Bounds on the magnetization of the Hubbard model with exchange on a branched chain with four sites per cell at n = 1

Spin-½ electrons move on an infinite one-dimensional lattice with sites A, B, C and D in each cell. Each cell's bonds, with the far end's cell offset in brackets, are of four types:
  α: A–B
  β: A–C
  γ: B–D
  δ: C–C(1)
Coordination numbers are 2 for A and B, 3 for C, and 1 for D.

  H = Σ_bonds [−t T_ij + J S_i·S_j] + Σ_sites (U/2) q_i²,

with T_ij = Σ_σ (c†_iσ c_jσ + h.c.), q_i = n_i − 1 and S_i the spin at i. Here t = 1, J = 0.4 and U = 16. There is n = 1 electron per site. Let m be twice the total Sᶻ per site, and e(m) the lowest energy per site at that m. How large can m be in a ground state, with and without a field term −b m?

Bounds are rounded outwards (lower ones down, upper ones up), the lines' intercepts down and trial values Φ up; a tiny safety margin can shift even round values. Percentages come from the printed numbers, and the percentage of saturation is rounded up.

Lower bounds come from Anderson's argument. In a symmetry-averaged state equivalent terms have equal means, so one cell of H − 2bSᶻ has the same mean as any cluster operator h with the same total coefficient for each type of term. That mean is at least the lowest level of h over all particle numbers, or the sum of these if several clusters share h. The coefficients are optimized on the sites A0 B0 C0 D0 (I) and C0 A1 C1 C2 (II), and then on A0 C0 A1 B1 C1 D1 C2, there with T_ij and S_i·S_j allowed on further pairs, in 3 s a point. Sites are named by position, so B1 is site B of cell 1. Upper bounds are from matrix-product states of bond dimension up to 56. The gap between the two is given relative to the energy 0.3388 that the lowest trial state gains over uncorrelated sites, filled at random so as to minimize just the on-site terms. These have energy 0.

At m = 1/4, with sites numbered from 1 as listed, the coefficients on four sites, at b = 0.24, round to
  h on I = −T_12 − 0.53 T_13 − T_24 + 0.4 S_1·S_2 + 0.25 S_1·S_3 + 0.4 S_2·S_4 + 7.53 q_1² + 8 q_2² − 0.06 q_3² + 8 q_4² − 0.43 Sᶻ_1 − 0.48 Sᶻ_2 − 0.17 Sᶻ_3 − 0.48 Sᶻ_4.
  h on II = −0.47 T_23 − (T_13 + T_34)/2 + 0.15 S_2·S_3 + 0.4(S_1·S_3 + S_3·S_4)/2 + 0.47 q_2² + 0.47(q_1² + q_4²)/2 + 7.59 q_3² − 0.05 Sᶻ_2 − 0.08(Sᶻ_1 + Sᶻ_4)/2 − 0.23 Sᶻ_3.
With 0, 1, 2, … electrons the lowest levels are about 23.47, 13.91, 5.95, −1.086, −1.082, −1.086, 5.95, 13.91, 23.47 on I; 8.53, 0.73, 0.09, −0.26, −0.501, −0.26, 0.09, 0.73, 8.53 on II. The proved minima give e ≥ [−1.0858 − 0.5010 + 0.24]/4 = −0.3367. A separate certificate, not shown, has less rounded coefficients, and its own minima over all particle numbers give −0.3358.

At m = 5/6, the coefficients on four sites, at b = 0.885, round to
  h on I = −T_12 − 0.319 T_13 − T_24 + 0.4 S_1·S_2 + 0.569 S_1·S_3 + 0.4 S_2·S_4 + 4.251 q_1² + 8 q_2² − 0.054 q_3² + 8 q_4² − 1.773 Sᶻ_1 − 1.77 Sᶻ_2 − 0.434 Sᶻ_3 − 1.77 Sᶻ_4.
  h on II = −0.681 T_23 − (T_13 + T_34)/2 − 0.169 S_2·S_3 + 0.4(S_1·S_3 + S_3·S_4)/2 + 3.749 q_2² + 0.637(q_1² + q_4²)/2 + 7.417 q_3² + 0.003 Sᶻ_2 − 0.668(Sᶻ_1 + Sᶻ_4)/2 − 0.668 Sᶻ_3.
The levels are about 20.20, 10.20, 2.25, −2.532, −2.531, −2.532, 2.25, 10.20, 20.20 on I; 11.80, 3.87, 0.19, −0.24, −0.609, −0.24, 0.19, 3.87, 11.80 on II. The proved minima give e ≥ [−2.5318 − 0.6092 + 0.885 × 10/3]/4 ≥ −0.0478. A separate certificate with less rounded coefficients gives −0.0476.

The table's other lower bounds, including all those on 7 sites, come from separate certificates that are not shown. Unless stated otherwise, what follows uses the better lower bound in each row. Full polarization is m = 1. Each certificate holds at every m, as a line of slope b below e(m).
m | lower bound, 4 sites | lower bound, 7 sites | upper bound | gap | the better bound's line
0 | −0.3682 | −0.3483 | −0.3388 | 2.8% | −0.3483
1/4 | −0.3358 | −0.3261 | −0.3088 | 5.1% | −0.3834 + 0.229m
1/2 | −0.2459 | −0.2244 | −0.2113 | 3.9% | −0.4654 + 0.482m
2/3 | −0.1545 | −0.1389 | −0.1268 | 3.6% | −0.4909 + 0.528m
3/4 | −0.1067 | −0.0947 | −0.0815 | 3.9% | −0.496 + 0.535m
5/6 | −0.0476 | −0.0461 | −0.0312 | 4.4% | −0.7761 + 0.876m
The fully polarized state is a single product state, with e(1) = 0.1 exactly.

Without a field, no line may lie above a trial energy at the ground state's m. Here the state with m = 0 reaches −0.3388, so m ≤ (−0.3388 + 0.3834)/0.229 ≤ 0.20. That is 20% of saturation at most. By convexity and spin reversal e(0) is the minimum, so full polarization costs at least 0.1000 + 0.3388 = 0.4388 and at most 0.1000 + 0.3483 = 0.4483 per site. To beat the state with m = 5/6, saturation needs b ≥ (0.1000 + 0.0312)/(1/6) ≥ 0.787.

In a field, m minimizes e − bm. A line a + sm and a trial value Φ of e − bm then require a + (s − b)m ≤ Φ.
  At b = 0.2 the state with m = 1/4 reaches −0.3588, so m ≥ (−0.3588 + 0.3483)/(0 − 0.2) ≥ 0.05 and m ≤ (−0.3588 + 0.4654)/(0.482 − 0.2) ≤ 0.38.
  At b = 0.4 the state with m = 1/2 reaches −0.4113, so m ≥ (−0.4113 + 0.3834)/(0.229 − 0.4) ≥ 0.16 and m ≤ (−0.4113 + 0.4909)/(0.528 − 0.4) ≤ 0.63.
  At b = 0.5 the state with m = 1/2 reaches −0.4613, so m ≥ (−0.4613 + 0.3834)/(0.229 − 0.5) ≥ 0.28 and m ≤ (−0.4613 + 0.7761)/(0.876 − 0.5) ≤ 0.84.
  At b = 0.7 the state with m = 5/6 reaches −0.6145, so m ≥ (−0.6145 + 0.4909)/(0.528 − 0.7) ≥ 0.71 and m ≤ (−0.6145 + 0.7761)/(0.876 − 0.7) ≤ 0.92.

Convexity also brackets the field that holds a given m between chords:
  m = 1/4: b ≥ (−0.3261 + 0.3388)/0.25 ≥ 0.05 and b ≤ (−0.2113 + 0.3261)/0.25 ≤ 0.46
  m = 1/2: b ≥ (−0.2244 + 0.3088)/0.25 ≥ 0.33 and b ≤ (−0.0815 + 0.2244)/0.25 ≤ 0.58
  m = 2/3: b ≥ (−0.1389 + 0.2113)/(1/6) ≥ 0.43 and b ≤ (−0.0312 + 0.1389)/(1/6) ≤ 0.65
  m = 3/4: b ≥ (−0.0947 + 0.2113)/0.25 ≥ 0.46 and b ≤ (−0.0312 + 0.0947)/(1/12) ≤ 0.77
  m = 5/6: b ≥ (−0.0461 + 0.2113)/(1/3) ≥ 0.49 and b ≤ (0.1000 + 0.0461)/(1/6) ≤ 0.88